Zero-point energy of ¹⁹⁷Au⁷⁹Br from local energies

The ¹Σ⁺ state of ¹⁹⁷Au⁷⁹Br, not rotating, is modelled in cm⁻¹ on the whole line by

H = −0.6732 d²/dx² + V, V = 23790y² − 600y³ + 1300y⁴, y = 1 − e⁻ˣ < 1.

Here x = 1.5(r − 2.358) for a bond length r in Å, and the reduced mass 56.343 u gives the kinetic coefficient K = 0.6732. V was fitted to CCSD(T)/def2-TZVPP energies from 2.19 to 2.65 Å (rms error 0.4 cm⁻¹ about its unrounded minimum) and made to keep a single well outside that range; the rounded numbers define H.

Enclose the lowest eigenvalue E₀, and test the spectroscopic formulas for ¹⁹⁷Au⁷⁹Br against it. All claims are about this model, not about experiment.

Bounds, including any figure marked "at least", are rounded outwards (lower ones down, upper ones up). Slacks and percentages come from the printed numbers.

Expanding, V = 23790(x² − 1.025x³ + 0.6758x⁴ + …). Perturbation theory then gives levels Y₀₀ + ωₑ(v + ½) − ωₑxₑ(v + ½)², with ωₑ = 2√(0.6732·23790) = 253.1041525, ωₑxₑ = 0.6442904 and Dunham's constant Y₀₀ = 0.0158237.

A Morse curve D(y − η)² has levels (2v + 1)√(KD)(1 − η) − K(v + ½)². With D = 23720.7 and η = 0, V minus that curve is about 69.3y² − 600y³ + 1300y⁴, which is at least 0 (lowest at y = 0.000). So

E₀ ≥ √(0.6732·23720.7) − 0.6732/4 ≥ 126.19.

For A = d/dx + W(y), H = K A†A + U with U = V − KW² + K(1 − y)dW/dy, so E₀ ≥ min U. A linear W repeats the Morse comparison. A term wy² in W would cancel the −600y³ at w ≈ −2.37, and keeps U bounded below for |w| < √(1300/0.6732) = 43.9. Take

W = −0.5126 + 188.02y − 2.37y²,
U ≈ 126.3982 − 0.001276y − 7.088y² − 0.0342y³ + 1296y⁴.

U has minima 126.3886 at y = −0.052 and 126.3884 at y = 0.052, so E₀ ≥ 126.388. That removes 91% of the Morse bound's slack. It is still 0.019 under the best upper bound below, 126.4067589. In an uncertified grid solution the discarded K⟨A†A⟩ accounts for under 10⁻⁵ cm⁻¹, and the rest is the mean of U above the bound.

From above, take φ = exp(−187.48x − 188e⁻ˣ). Integrating by parts, 376⟨yⁿ⁺¹⟩ = (1.04 − n)⟨yⁿ⟩ + n⟨yⁿ⁻¹⟩, so ⟨y⟩ = 0.002766, ⟨y²⟩ = 0.00265986872, ⟨y³⟩ = 7.9214×10⁻⁶ and ⟨y⁴⟩ = 2.11811×10⁻⁵. The kinetic energy is 0.6732·187.48/2, and

E₀ ≤ ⟨H⟩ ≈ 63.1057680 + 63.2782768 − 0.0047528 + 0.0275354, at most 126.406828.

The local energy Hφ/φ ≈ 126.38 + 5.062y − 3.581y² − 600y³ + 1300y⁴ has variance σ² = 0.053268. Also V ≥ 23700y², which puts E₁ above 377.4. Temple's inequality, E₀ ≥ ⟨H⟩ − σ²/(E₁ − ⟨H⟩), then lowers ⟨H⟩ by 0.053268/(377.4 − 126.406828) ≈ 0.0002122, to E₀ ≥ 126.406615.

Now multiply φ by a polynomial F(y). Any positive ψ gives Barta's bound E₀ ≥ min Hψ/ψ, which is the factorization with W = −ψ′/ψ; a linear program chooses F for it. Temple's bound uses the F of lowest energy (Ritz's). Each slack is the distance below 126.4067589, relative to the anharmonic shift |E₀ − ωₑ/2| = 0.145.

degree ≤ | Barta | slack | Temple | slack | Ritz (upper) | time
0 | 121.47 | 3400% | 126.406615 | 0.099% | 126.406828 | 200 ms
2 | 126.14 | 184% | 126.40664 | 0.082% | 126.406814 | 400 ms
4 | 126.391 | 11% | 126.4067588 | 6.9×10⁻⁵% | 126.4067589 | 500 ms
6 | 126.406692 | 0.046% | 126.4067588 | 6.9×10⁻⁵% | 126.4067589 | 700 ms
8 | 126.4067561 | 0.0019% | 126.4067588 | 6.9×10⁻⁵% | 126.4067589 | 1.2 s

Barta's certificate for degree ≤ 4 is F = 1 − 0.00742y − 0.014y² + 0.78y³ + 0.35y⁴. Its local energy dips to 126.3918 at y = −0.050 and 126.3917 at y = 0.050, while φ has an rms width of 0.051 in y. Sturm's theorem shows that neither F nor (H − 126.391)(Fφ)/φ has a root with y ≤ 1.

Barta's bound passes Temple's for φ alone at degree 6. For ¹⁹⁷Au⁷⁹Br the best enclosure is 126.4067588 ≤ E₀ ≤ 126.4067589 cm⁻¹. Hence ωₑ/2 = 126.552 is too high by at least 0.14, ωₑ/2 − ωₑxₑ/4 = 126.3910 is too low by at least 0.015 and ωₑ/2 − ωₑxₑ/4 + Y₀₀ = 126.4068274 is too high by at least 6.8×10⁻⁵.

Gaps and ratios use the printed bounds unless stated. Intermediate decimals and uncertified values are each rounded from full precision. The final lower bound is the table's at degree 4, and the worked certificates are lower rungs.